The critical coupling of a finite-range well in three dimensions

(a) A particle in three dimensions has H = p² − λv, with ħ = 1, v = 1 + 3r for r < 1 and v = 0 beyond. Enclose the coupling λ₁ above which it has a negative level with angular momentum ℓ = 2.
(b) As in (a), with v = 1 + 3r² in place of 1 + 3r.

Bounds are rounded outwards (lower ones down, upper ones up), and β is rounded up. Gaps and percentages come from the rounded numbers as printed.

(a) Writing ψ = r²Yf(r), with Y a spherical harmonic, makes f a radial function in 7 dimensions, with ∇²f = f″ + 6f′/r and weight r⁶. At zero energy f ∝ 1/r⁵ outside, so f′(1) = −5f(1). Let G invert f ↦ −∇²f; here Grⁿ = ((n + 7)/5 − rⁿ⁺²)/((n + 2)(n + 7)). Then 1/λ₁ is the top eigenvalue of the positive Birman–Schwinger operator K = Gv. The trace of K is (Gv)(0) = 1/10 + 1/5 = 3/10, so λ₁ ≥ 10/3 > 3.33.

For f > 0 and g = Kf, −∇²g = vf, so Barta's inequality and the Rayleigh quotient of g give inf f/g ≤ λ₁ ≤ ∫vfg/∫vg². Integrals use ∫rⁿ = 1/(n + 7) with the weight.

With f = 1, vf = 1 + 3r and g = (1/280)h, where h = 84 − 20r² − 35r³.
  (84 − 20r² − 35r³)(f/g − 10/3) = 200r²/3 + 350r³/3 ≥ 0
  ∫vfh = 12 + 63/2 − 20/9 − 19/2 − 105/11 = 2201/99
  ∫vh² = 1008 + 2646 − 1120/3 − 1596 − 17240/11 + 650/3 + 5425/13 + 525/2 = 869899/858
So λ₁ ≥ 10/3 > 3.33 and λ₁ ≤ 280·(2201/99)/(869899/858) < 6.14.

By the trace, K's other eigenvalues are at most 3/10 − 2609697/16023280 ≤ 0.14 = β. This f has ∫vf² = 1/7 + 3/8 = 29/56, and Temple's inequality for K gives λ₁ ≥ (∫vfg − β∫vf²)/(∫vg² − β∫vfg) = (2201/27720 − 0.14·(29/56))/(869899/67267200 − 0.14·(2201/27720)) > 3.80.

So 3.80 ≤ λ₁ ≤ 6.14, a gap of 39% of λ₁ itself. Numerically (uncertified) λ₁ ≈ 6.023. On the same scale the lower bounds 3.33, 3.33 and 3.80 miss it by 45%, 45% and 37%, and the upper by 1.9%.

(b) The trace of K is (Gv)(0) = 1/10 + 3/20 = 1/4, so λ₁ ≥ 4.

With f = 1, vf = 1 + 3r² and g = (1/84)h, where h = 21 − 6r² − 7r⁴.
  (21 − 6r² − 7r⁴)(f/g − 4) = 24r² + 28r⁴ ≥ 0
  ∫vfh = 3 + 19/3 − 25/11 − 21/13 = 2336/429
  ∫vh² = 63 + 119 − 1014/11 − 690/13 + 301/15 + 147/17 = 2386816/36465
So λ₁ ≥ 4 and λ₁ ≤ 84·(2336/429)/(2386816/36465) < 6.99.

By the trace, K's other eigenvalues are at most 1/4 − 18647/130305 ≤ 0.11 = β. This f has ∫vf² = 1/7 + 1/3 = 10/21, and Temple's inequality for K gives λ₁ ≥ (∫vfg − β∫vf²)/(∫vg² − β∫vfg) = (584/9009 − 0.11·(10/21))/(149176/16081065 − 0.11·(584/9009)) > 5.79.

So 5.79 ≤ λ₁ ≤ 6.99, a gap of 17% of λ₁ itself. Numerically (uncertified) λ₁ ≈ 6.891. On the same scale the lower bounds 4.00, 4.00 and 5.79 miss it by 42%, 42% and 16%, and the upper by 1.4%.